Free energy of a spin-2 Heisenberg cluster on a ring of 5

Quantum spins a, b, c, d, e of size 2 have H = ΣJ S·S′ = a·b + a·e + b·c + c·d + d·e. With ħ and Boltzmann's constant 1, bound F = −T ln Z at T = 4.

Bounds are rounded outwards (lower ones down, upper ones up), and the gaps between them come from the printed numbers.

There are 5⁵ = 3125 states. With X = S(S + 1) = 6, the means mₙ of Hⁿ over them are m₁ = 0, m₂ = ΣJ²XX′/3 = (5×6²)/3 = 60 and, with no triangles, m₃ = −ΣJ³XX′/6 = −(5×6²)/6 = −30. Exact integer traces give the next ones as 9576, −4110, 2236368, 301770.

Adding angular momenta, b·(a + c) ≥ −10, e·(a + d) ≥ −10 and c·d ≥ −6, so H ≥ −26. Parallel spins give the ceiling 20.

Z/3125 is the mean over the spectrum of φ(x) = exp(−(1/4)x), whose derivatives alternate in sign. A Gauss, Radau or Lobatto rule replaces the spectrum by a few weighted nodes with the same first K moments. It fixes none, one or both of those two ends as nodes, and the others are the roots of an orthogonal polynomial. By Hermite's remainder it overestimates Z if it has a node at −26, and otherwise underestimates it.
K = 2: Radau gives (15/184) φ(−26) + (169/184) φ(30/13) ≈ 54.22 + 0.52, so F ≥ −48.200.
   Radau gives (20/23) φ(−3) + (3/23) φ(20) ≈ 1.8409 + 0.0009, so F ≤ −34.631.
K = 3: Lobatto gives 0.03925 φ(−26) + 0.8782 φ(−33/46) + 0.08253 φ(20) ≈ 26.11 + 1.05 + 0.0006, so F ≥ −45.396.
   Gauss, from the roots of 2x² + x − 120, gives (15/31) φ(−8) + (16/31) φ(15/2) ≈ 3.575 + 0.079, so F ≤ −37.372.
K = 4: Radau, from the roots of 3015x² − 11408x − 151095, gives 0.013649 φ(−26) + 0.59629 φ(−5.436) + 0.39006 φ(9.219) ≈ 9.079 + 2.321 + 0.039, so F ≥ −41.937.
   Radau, from the roots of 350x² + 2162x − 15039, gives 0.325625 φ(−10.3348) + 0.638935 φ(4.15766) + 0.0354397 φ(20) ≈ 4.313 + 0.226 + 0.0002, so F ≤ −38.239.
K = 5: Lobatto, from the roots of 826745x² + 2043320x − 37721853, gives 0.006496 φ(−26) + 0.42277 φ(−8.1026) + 0.5442 φ(5.631) + 0.02649 φ(20) ≈ 4.321 + 3.205 + 0.133 + 0.0002, so F ≥ −40.333.
   Gauss, from the roots of x³ − 0.41570x² − 159.81x + 54.942, gives 0.196544 φ(−12.6066) + 0.6250 φ(0.3437) + 0.1785 φ(12.68) ≈ 4.594 + 0.574 + 0.007, so F ≤ −38.764.
K = 6: Radau, from the roots of x³ − 5.64966x² − 140.004x + 317.239, gives 0.0029672 φ(−26) + 0.2791115 φ(−10.52186) + 0.59408 φ(2.1504) + 0.1238 φ(14.02) ≈ 1.9736 + 3.8741 + 0.3470 + 0.0037, so F ≥ −39.486.
   Radau, from the roots of x³ + 8.4195x² − 105.23x − 324.69, gives 0.12522 φ(−14.215) + 0.5223 φ(−2.691) + 0.33568 φ(8.487) + 0.016835 φ(20) ≈ 4.376 + 1.024 + 0.040 + 0.0001, so F ≤ −38.963.

Twenty traces took 6 s. Gaps are relative to −T ln 3125 − F, which is 6.89 at the last row's midpoint, and some odd K are skipped.
K | F ≥ | F ≤ | gap
6 | −39.486 | −38.963 | 7.6%
7 | −39.196 | −39.040 | 2.3%
8 | −39.110 | −39.066 | 0.64%
9 | −39.0839 | −39.0739 | 0.15%
10 | −39.0785 | −39.0761 | 0.035%
12 | −39.076757 | −39.076662 | 0.0014%
14 | −39.0766870 | −39.0766842 | 4.1×10⁻⁵%
For the lower bound at K = 6, the bond-by-bond floor −30 gives −39.745, and the floor −21.14 from a certified diagonalization gives −39.263.

The susceptibility has χT = tr M²e^(−H/T)/Z, with M = ΣSᶻ. The same rules bound that trace, on the spectrum weighted by M², and it is divided by the opposite bound on Z. The mean of M² over all states is ΣX/3 = 10, that of M²H is (2/9)ΣJXX′ = 40, and higher powers of H give 740, 6964, 137724, 1779012. With K = 12:
T | F ≥ | F ≤ | χT ≥ | χT ≤
16 | −130.636 | −130.635 | 7.769 | 7.770
8 | −68.087 | −68.086 | 6.048 | 6.049
4 | −39.077 | −39.076 | 3.850 | 3.851
2 | −27.17 | −27.13 | 1.97 | 2.09
1 | −24.33 | −22.71 | 0.17 | 10.39